Second-order bounds on the occupation of π₆ in 1,8-naphthyridine

1,8-Naphthyridine, C₈H₆N₂, has the SMILES c1cnc2ncccc2c1, whose order numbers its heavy atoms. It is held planar, with these (y, z) in Å and their images under y → −y: C1 (2.40, −0.39), C2 (2.29, 1.03), N3 (1.15, 1.69), C4 (0, 0.97), C8 (−1.25, −1.13), C9 (0, −0.47). Hydrogens lie on the outer bisectors, with C–H = 1.09 Å. Ĥ is the Coulomb Hamiltonian of 8 of its 10 valence π electrons (60 electrons in all are frozen) in 8 orbitals: π₂² π₃² π₄² π₅² of Hartree–Fock (RHF) in 6-31G, and the lowest 4 of the 5 virtual π combinations closest to the STO-3G space. Its rounded integrals define a finite-basis problem, not the continuum one. Energies are in Eh, with totals counted from E(RHF) = −415.159 Eh. The Fock levels are π₂ −0.489 (19% each on C2 and C6), π₃ −0.441 (18% each on C10 and C8), π₄ −0.341, π₅ −0.341, π₆ 0.132 (19% each on C10 and C8), π₇ 0.181 (23% on C4), π₈ 0.253 (16% each on C10 and C8) and π₉ 0.344 (18% each on C1 and C7). Percentages are uncertified weights of orbitals on atoms and, below, of vectors in excitations i → a of the RHF determinant (only the largest are listed).

ψ is the lowest of 900 ¹A₁ states (in C₂v), and A is the occupation of π₆, the number of electrons in that orbital. Operators are projected on these states. Enclose ⟨A⟩ in ψ with a width quadratic in the error of the trial states φ: configuration interaction truncated by excitation rank. A sharp floor under the second level may be used. Bounds are rounded outwards. Widths are taken from the printed bounds; other table entries, intermediate steps and diagnostics use unrounded values.

As exceptions, shares of the width and ratios quoted in the text come from the printed numbers. The bound s on the sine of φ's angle to ψ is rounded up.

The one-electron matrix of A has the rounded eigenvalues 0 (×7), 1. Filling the unrounded ones from either end with 4 pairs gives A₋ = 0 ≤ A ≤ A₊ = 2. The second ¹A₁ level (70% π₄ → π₆), rounded down, is β = 0.231. A verified Cholesky factorization of Ĥ − β plus a rank-one term proves that only ψ lies below it (this step needs the whole matrix, and is not timed below). Let E and a be the means in φ, r = (Ĥ − E)φ, σ = ‖r‖ and f = (A − a)φ. By Temple and Eckart, the sine of φ's angle to ψ is at most s = σ/√(σ² + (β − E)²).

For x ⊥ φ, subtracting [Ĥ, |x⟩⟨φ| − |φ⟩⟨x|] from A leaves ⟨A⟩ unchanged since ψ is an eigenstate (the hypervirial theorem). In φ, the mean becomes a′ = a − 2⟨r, x⟩ and the spread ρ = ‖f − Kx‖, where K is Ĥ − E projected off φ. Splitting ψ along and across φ then puts ⟨A⟩ between a′ ∓ 2sρ + s²(A∓ − a′ ∓ 2σ‖x‖), and solving Kx ≈ f removes the term linear in s.

CISDTQ5 has E = −0.0819 and σ = 0.01709, so s = 0.01709/√(0.01709² + 0.3129²) ≈ 0.0546. It has a = 0.09049, ‖f‖ = 0.3500 and ⟨r, f⟩ = 0. On f, K has mean 0.65272 and root mean square 0.69178, so the best multiple is x = (0.65272/0.69178²) f = 1.36 f, with ρ = 0.3500×√(1 − (0.65272/0.69178)²) ≈ 0.116. With x minimizing ρ among m vectors f, Kf, …:
m | ms | ρ | ‖x‖ | a′ | 2sρ | lower | upper
0 | – | 0.350 | 0 | 0.09049 | 0.0382 | 0.052 | 0.135
1 | 2 | 0.116 | 0.477 | 0.09049 | 0.0126 | 0.077 | 0.109
2 | 9 | 0.0644 | 0.563 | 0.09130 | 0.00703 | 0.083 | 0.105
4 | 13 | 0.0200 | 0.629 | 0.09092 | 0.00218 | 0.088 | 0.099
8 | 18 | 0.00190 | 0.643 | 0.09099 | 0.000207 | 0.0904 | 0.0970
16 | 24 | 1.14×10⁻⁵ | 0.643 | 0.09099 | 1.24×10⁻⁶ | 0.0906 | 0.0968

At m = 8 the bounds are 0.09099 − 0.000207 − 0.00297×(0.091 + 0.022) and 0.09099 + 0.000207 + 0.00297×(1.909 + 0.022). The two terms in ρ are then 6.3% of the width, against 92% at m = 0. The last x is 47% π₄² → π₆², 11% π₄ π₅ → π₆ π₇ and 10% π₃ π₄ → π₆ π₈, and its largest contributions to a′ − a are 9.6×10⁻⁵ (π₃² π₄² π₅² → π₆² π₇² π₈²), 7.2×10⁻⁵ (π₂ π₃² π₄² π₅ → π₆² π₇ π₈² π₉) and 6.8×10⁻⁵ (π₂ π₃ π₄² π₅² → π₆² π₇² π₈ π₉).

Diagonalization gives 0.091097, from which these errors are counted. Each row uses the first m within 15% of its best width, and the last column divides its width by 0.0911, the distance from RHF's 0 to the uncertified true 0.0911 (A₋ or A₊ marks a bound no better than that):
φ | dimension | σ | s | error of a | of the last a′ | width at m = 0 | m used | lower | upper | relative width
RHF | 1 | 0.248 | 0.732 | −0.091 | −0.091 | 1.1 | 0 | A₋ | 1.1 | 12
CISD | 81 | 0.0922 | 0.288 | −0.020 | −0.0066 | 0.42 | 4 | 0.05 | 0.27 | 2.4
CISDT | 289 | 0.0866 | 0.272 | −0.017 | −0.0057 | 0.39 | 4 | 0.06 | 0.25 | 2.1
CISDTQ | 611 | 0.0192 | 0.0612 | −0.00080 | −0.00014 | 0.094 | 8 | 0.0903 | 0.0985 | 0.090
CISDTQ5 | 819 | 0.0171 | 0.0546 | −0.00061 | −0.00011 | 0.083 | 8 | 0.0904 | 0.0970 | 0.072
CISDTQ56 | 891 | 0.00177 | 0.00565 | −5.4×10⁻⁶ | −6.4×10⁻⁷ | 0.0081 | 16 | 0.091093 | 0.091158 | 0.00071

For RHF the commutator gains less than 15%. From CISD to CISDTQ56, s falls 51-fold, the plain width 52-fold and the corrected one 3400-fold. The largest changes of occupation from RHF are π₄ −0.087, π₅ −0.068, π₆ +0.091, π₇ +0.066 and π₈ +0.049 (uncertified).